Bounds without integrals for a well between two plateaus

(a) A particle on the line has H = −d²/dx² + V with V = 12 tanh⁴x + 9 tanh³x (ħ²/2m = 1). E₀ is its lowest energy. Enclose E₀ between the extremes of local energies.
(b) As in (a), with V = 20 tanh⁴x + 9 tanh³x.
(c) As in (a), with V = 60 tanh⁴x + 9 tanh³x.

Bounds are rounded outwards (lower ones down, upper ones up). Gaps and percentages come from the rounded numbers as printed.

(a) Put t = tanh x ∈ (−1, 1), so that t′ = 1 − t² and V = 12t⁴ + 9t³, which tends to 3 on the left and 21 on the right.

The positive function φ = exp(−∫W dx) has the local energy U = Hφ/φ = V + W′ − W². Barta's inequality gives E₀ ≥ inf U. If φ has finite energy, its energy is an average of U, so E₀ ≤ sup U too.

With W = bt + a, U = 12t⁴ + 9t³ − (b² + b)t² − 2abt + b − a², and inf U is largest near a = 0.681 and b = 1.52. For W = 4t/3 + 2/3,
  W′ = 4/3 − 4t²/3 and W² = 16t²/9 + 16t/9 + 4/9
  U = 12t⁴ + 9t³ − 28t²/9 − 16t/9 + 8/9
  U − 3/8 = 12t⁴ + 9t³ − 28t²/9 − 16t/9 + 37/72 = 12(t² + 3t/8 − 1/5)² + (t + 1)(t/720 + 1/48) + 47/3600 ≥ 0
so E₀ ≥ 3/8 > 0.37.

The same form can make sup U small instead. For W = 11t/4 + 18/11,
  W′ = 11/4 − 11t²/4 and W² = 121t²/16 + 9t + 324/121
  U = 12t⁴ + 9t³ − 165t²/16 − 9t + 35/484
  9/5 − U = −12t⁴ − 9t³ + 165t²/16 + 9t + 4181/2420 = 12(t + 1)(1 − t)(t + 3/8)² + 389/9680 ≥ 0
so E₀ ≤ 9/5 = 1.8. Here W runs from −49/44 to 193/44, so φ decays at both ends.

With W = kt³ + bt + a, U = −k²t⁶ + (−2bk − 3k + 12)t⁴ + (9 − 2ak)t³ + (−b² − b + 3k)t² − 2abt + b − a², and inf U is largest near a = 0.495, b = 1.03 and k = 0.906. For W = 4t³/5 + t + 1/2,
  W′ = −12t⁴/5 + 7t²/5 + 1 and W² = 16t⁶/25 + 8t⁴/5 + 4t³/5 + t² + t + 1/4
  U = −16t⁶/25 + 8t⁴ + 41t³/5 + 2t²/5 − t + 3/4
  U − 3/5 = (t − 1/6)²[(t + 2/3)²[(t + 1)(32/25 − 16t/25) + 5617/3600] + (363/80)(t + 74/99)²] + (649/14580 − 289t/8100) ≥ 0
so E₀ ≥ 3/5 = 0.6.

The same form can make sup U small instead. For W = 9t³/10 + 2t + 8/5,
  W′ = −27t⁴/10 + 7t²/10 + 2 and W² = 81t⁶/100 + 18t⁴/5 + 72t³/25 + 4t² + 32t/5 + 64/25
  U = −81t⁶/100 + 57t⁴/10 + 153t³/25 − 33t²/10 − 32t/5 − 14/25
  3/2 − U = (t + 2/3)²[(1 − t)[(t + 1)[(t + 1)(189/100 − 81t/100) + 48/25] + 14/25] + 79/300] + (2/75)(t − 1/6)² ≥ 0
so E₀ ≤ 3/2 = 1.5. Here W runs from −13/10 to 9/2, so φ decays at both ends.

So 0.60 ≤ E₀ ≤ 1.50, a gap of 67% of the zero-point energy (1.35). Numerically (uncertified) E₀ ≈ 0.949. On the same scale the lower bounds 0.37 and 0.60 miss it by 43% and 26%, and the upper bounds 1.80 and 1.50 by 63% and 41%.

(b) Put t = tanh x ∈ (−1, 1), so that t′ = 1 − t² and V = 20t⁴ + 9t³, which tends to 11 on the left and 29 on the right.

With W = bt³ + at, U = −b²t⁶ + (−2ab − 3b + 20)t⁴ + 9t³ + (−a² − a + 3b)t² + a, and inf U is largest near a = 1.33 and b = 1.78. For W = 7t³/4 + 5t/4,
  W′ = −21t⁴/4 + 4t² + 5/4 and W² = 49t⁶/16 + 35t⁴/8 + 25t²/16
  U = −49t⁶/16 + 83t⁴/8 + 9t³ + 39t²/16 + 5/4
  U − 5/4 = −49t⁶/16 + 83t⁴/8 + 9t³ + 39t²/16 = t²(t + 1/2)²[(t + 1)(49/8 − 49t/16) + 125/64] + t²(5t/32 + 107/256) ≥ 0
so E₀ ≥ 5/4 = 1.25.

The same form can make sup U small instead. For W = 3t³ + 3t,
  W′ = −9t⁴ + 6t² + 3 and W² = 9t⁶ + 18t⁴ + 9t²
  U = −9t⁶ − 7t⁴ + 9t³ − 3t² + 3
  3 − U = 9t⁶ + 7t⁴ − 9t³ + 3t² = (27/4)t²(t − 2/3)² + 9t⁶ + t⁴/4 ≥ 0
so E₀ ≤ 3. Here W runs from −6 to 6, so φ decays at both ends.

With W = kt³ + bt + a, U = −k²t⁶ + (−2bk − 3k + 20)t⁴ + (9 − 2ak)t³ + (−b² − b + 3k)t² − 2abt + b − a², and inf U is largest near a = 0.294, b = 1.80 and k = 1.48. For W = 3t³/2 + 5t/3 + 1/4,
  W′ = −9t⁴/2 + 17t²/6 + 5/3 and W² = 9t⁶/4 + 5t⁴ + 3t³/4 + 25t²/9 + 5t/6 + 1/16
  U = −9t⁶/4 + 21t⁴/2 + 33t³/4 + t²/18 − 5t/6 + 77/48
  U − 3/2 = (t − 1/6)²[(t + 2/3)²[(t + 1)(9/2 − 9t/4) + 57/16] + (1/4)(t − 1/12)² + 781/156096] + (12769/156096)(t + 79/339)² ≥ 0
so E₀ ≥ 3/2 = 1.5.

The same form can make sup U small instead. For W = 12t³/5 + 11t/5 + 3/5,
  W′ = −36t⁴/5 + 5t² + 11/5 and W² = 144t⁶/25 + 264t⁴/25 + 72t³/25 + 121t²/25 + 66t/25 + 9/25
  U = −144t⁶/25 + 56t⁴/25 + 153t³/25 + 4t²/25 − 66t/25 + 46/25
  13/5 − U = (t + 2/5)²[(144/25)(t² − 2t/5 − 5/12)² + (2752/625)(t − 7/8)² + (84/3125 − 53t/3125)] + (3902t/78125 + 4399/78125) ≥ 0
so E₀ ≤ 13/5 = 2.6. Here W runs from −4 to 26/5, so φ decays at both ends.

So 1.50 ≤ E₀ ≤ 2.60, a gap of 56% of the zero-point energy (1.98). Numerically (uncertified) E₀ ≈ 1.895. On the same scale the lower bounds 1.25 and 1.50 miss it by 33% and 20%, and the upper bounds 3.00 and 2.60 by 56% and 36%.

(c) Put t = tanh x ∈ (−1, 1), so that t′ = 1 − t² and V = 60t⁴ + 9t³, which tends to 51 on the left and 69 on the right.

With W = bt³ + at, U = −b²t⁶ + (−2ab − 3b + 60)t⁴ + 9t³ + (−a² − a + 3b)t² + a, and inf U is largest near a = 3.00 and b = 3.93. For W = 7t³/2 + 3t,
  W′ = −21t⁴/2 + 15t²/2 + 3 and W² = 49t⁶/4 + 21t⁴ + 9t²
  U = −49t⁶/4 + 57t⁴/2 + 9t³ − 3t²/2 + 3
  U − 11/4 = −49t⁶/4 + 57t⁴/2 + 9t³ − 3t²/2 + 1/4 = (t + 1/3)²[(t − 1/6)²[(t + 1)(49/3 − 49t/4) + 1409/144] + (11t/27 + 2687/5184)] + (13t/162 + 163/1458) ≥ 0
so E₀ ≥ 11/4 = 2.75.

The same form can make sup U small instead. For W = 5t³ + 4t,
  W′ = −15t⁴ + 11t² + 4 and W² = 25t⁶ + 40t⁴ + 16t²
  U = −25t⁶ + 5t⁴ + 9t³ − 5t² + 4
  4 − U = 25t⁶ − 5t⁴ − 9t³ + 5t² = t²(t − 1/2)²[25(t + 1/2)² + 15/2] + t²(25/16 − 3t/2) ≥ 0
so E₀ ≤ 4. Here W runs from −9 to 9, so φ decays at both ends.

So 2.75 ≤ E₀ ≤ 4.00, a gap of 37% of the zero-point energy (3.42). Numerically (uncertified) E₀ ≈ 3.412. On the same scale the lower bound misses it by 19%, and the upper by 17%.